Testing a trial state with one node for a cosh-type well on the line

(a) A particle on the line has H = −d²/dx² + V with V = cosh⁴x + sech²x (ħ²/2m = 1). E₀ < E₁ < … are its levels among even states. Put y = sech²x ∈ (0, 1], so that y′ = −2y tanh x, tanh²x = 1 − y and V = 1/y² + y. The state ψ = (y − 5/6)φ with φ = sech³x has as many nodes as the eigenfunction of E₁, and mean energy C. Prove or refute the claim E₁ ≤ C.
(b) As in (a), with V = cosh⁴x + 6 sech²x (which becomes 1/y² + 6y) and ψ = (y − 4/5)φ.

Bounds are rounded outwards (lower ones down, upper ones up), and C is rounded towards E₁. Gaps and percentages come from the rounded numbers as printed.

(a) The variational principle covers the trial state only if it is orthogonal to the exact lowest state. Here ψ′/φ = (5/2 − 5y) tanh x. Averaging over the normalized φ², ⟨yⁿ⁺¹⟩/⟨yⁿ⟩ = 2(n + 3)/(2n + 7), so ⟨1/y²⟩ = 15/8, ⟨1/y⟩ = 5/4, ⟨y⟩ = 6/7, ⟨y²⟩ = 16/21 and ⟨y³⟩ = 160/231. Then
  norm = ⟨25/36 − 5y/3 + y²⟩ = 25/36 − 10/7 + 16/21 = 1/36
  kinetic = ⟨25/4 − 125y/4 + 50y² − 25y³⟩ = 25/4 − 375/14 + 800/21 − 4000/231 = 75/308
  potential = ⟨25/(36y²) − 5/(3y) + 1 + 25y/36 − 5y²/3 + y³⟩ = 125/96 − 25/12 + 1 + 25/42 − 80/63 + 160/231 = 5251/22176
so C = (75/308 + 5251/22176)/(1/36) = 10651/616 > 17.29.

Let ξ = P exp(−∫W dx) have one node in x > 0. States that vanish at ξ's node form a subspace of codimension one, on which Barta's argument works on each side, so E₁ ≥ inf U with U = Hξ/ξ = V + W′ − W² + (2WP′ − P″)/P. W is chosen to cancel the pole, and primes mean d/dx. Take P = y − 5/6 and W = (1/y + 3/10) tanh x. Then
  2WP′ − P″ = −4 − 6y/5 + 36y²/5 = (24/5 + 36y/5)(y − 5/6)
  V + W′ − W² = 12/(5y) − 49/100 + 139y/100
  U = 12/(5y) + 431/100 + 859y/100
  y(U − 267/20) = 12/5 − 226y/25 + 859y²/100 = (859/100)(y − 452/859)² + 464/21475 ≥ 0
so E₁ ≥ 267/20 = 13.35.

A second Ritz value is always an upper bound. Take φ = sech⁴x and the orthogonal χ = (y − 8/9)φ. Matrix elements are taken as (g, Hh) = ∫(g′h′ + Vgh). Averaging over the normalized φ², ⟨yⁿ⁺¹⟩/⟨yⁿ⟩ = 2(n + 4)/(2n + 9), so ⟨1/y²⟩ = 35/24, ⟨1/y⟩ = 7/6, ⟨y⟩ = 8/9, ⟨y²⟩ = 80/99 and ⟨y³⟩ = 320/429. Then
  (φ, Hφ) = ⟨1/y² + 16 − 15y⟩ = 35/24 + 16 − 40/3 = 33/8
  (φ, Hχ) = ⟨−8/(9y²) + 1/y − 128/9 + 112y/3 − 23y²⟩ = −35/27 + 7/6 − 128/9 + 896/27 − 1840/99 = 49/198
  (χ, Hχ) = ⟨64/(81y²) − 16/(9y) + 1105/81 − 1472y/27 + 692y²/9 − 35y³⟩ = 280/243 − 56/27 + 1105/81 − 11776/243 + 55360/891 − 11200/429 = 3295/11583
  ‖χ‖² = ⟨64/81 − 16y/9 + y²⟩ = 64/81 − 128/81 + 80/99 = 16/891
The Ritz values solve (E − 33/8)(E − 3295/208) = 2401/704, so E₀ ≤ 4153/416 − √((2437/416)² + 2401/704) < 3.85 and E₁ ≤ 4153/416 + √((2437/416)² + 2401/704) < 16.13. That is less than C, so the claim is true here.

So 13.35 ≤ E₁ ≤ 16.13, a gap of 26% of the spacing E₁ − E₀ (10.6). Numerically (uncertified) E₁ ≈ 14.360. On the same scale the lower bound misses it by 9.5%, and the upper by 17%.

(b) Here ψ′/φ = (12/5 − 5y) tanh x. Averaging over the normalized φ², ⟨yⁿ⁺¹⟩/⟨yⁿ⟩ = 2(n + 3)/(2n + 7), so ⟨1/y²⟩ = 15/8, ⟨1/y⟩ = 5/4, ⟨y⟩ = 6/7, ⟨y²⟩ = 16/21 and ⟨y³⟩ = 160/231. Then
  norm = ⟨16/25 − 8y/5 + y²⟩ = 16/25 − 48/35 + 16/21 = 16/525
  kinetic = ⟨144/25 − 744y/25 + 49y² − 25y³⟩ = 144/25 − 4464/175 + 112/3 − 4000/231 = 1552/5775
  potential = ⟨16/(25y²) − 8/(5y) + 1 + 96y/25 − 48y²/5 + 6y³⟩ = 6/5 − 2 + 1 + 576/175 − 256/35 + 320/77 = 641/1925
so C = (1552/5775 + 641/1925)/(16/525) = 3475/176 > 19.744.

Take P = y − 13/16 and W = (91/(96y)) tanh x. Then
  2WP′ − P″ = −91/24 − 5y/24 + 6y² = (14/3 + 6y)(y − 13/16)
  V + W′ − W² = 935/(9216y²) + 25753/(9216y) − 91/96 + 6y
  U = 935/(9216y²) + 25753/(9216y) + 119/32 + 12y
  y²(U − 31/2) = 935/9216 + 25753y/9216 − 377y²/32 + 12y³ = (y − 1/2)²(7/32 + 12y) + 431/9216 + 121y/9216 ≥ 0
so E₁ ≥ 31/2 = 15.5.

Take φ = sech⁴x and the orthogonal χ = (y − 8/9)φ. Averaging over the normalized φ², ⟨yⁿ⁺¹⟩/⟨yⁿ⟩ = 2(n + 4)/(2n + 9), so ⟨1/y²⟩ = 35/24, ⟨1/y⟩ = 7/6, ⟨y⟩ = 8/9, ⟨y²⟩ = 80/99 and ⟨y³⟩ = 320/429. Then
  (φ, Hφ) = ⟨1/y² + 16 − 10y⟩ = 35/24 + 16 − 80/9 = 617/72
  (φ, Hχ) = ⟨−8/(9y²) + 1/y − 128/9 + 296y/9 − 18y²⟩ = −35/27 + 7/6 − 128/9 + 2368/81 − 160/11 = 601/1782
  (χ, Hχ) = ⟨64/(81y²) − 16/(9y) + 1105/81 − 4096y/81 + 68y² − 30y³⟩ = 280/243 − 56/27 + 1105/81 − 32768/729 + 5440/99 − 3200/143 = 35735/104247
  ‖χ‖² = ⟨64/81 − 16y/9 + y²⟩ = 64/81 − 128/81 + 80/99 = 16/891
The Ritz values solve (E − 617/72)(E − 35735/1872) = 361201/57024, so E₀ ≤ 5753/416 − √((19693/3744)² + 361201/57024) < 7.999 and E₁ ≤ 5753/416 + √((19693/3744)² + 361201/57024) < 19.661. That is less than C, so the claim is true here.

So 15.500 ≤ E₁ ≤ 19.661, a gap of 44% of the spacing E₁ − E₀ (9.44). Numerically (uncertified) E₁ ≈ 17.3452. On the same scale the lower bound misses it by 20%, and the upper by 25%.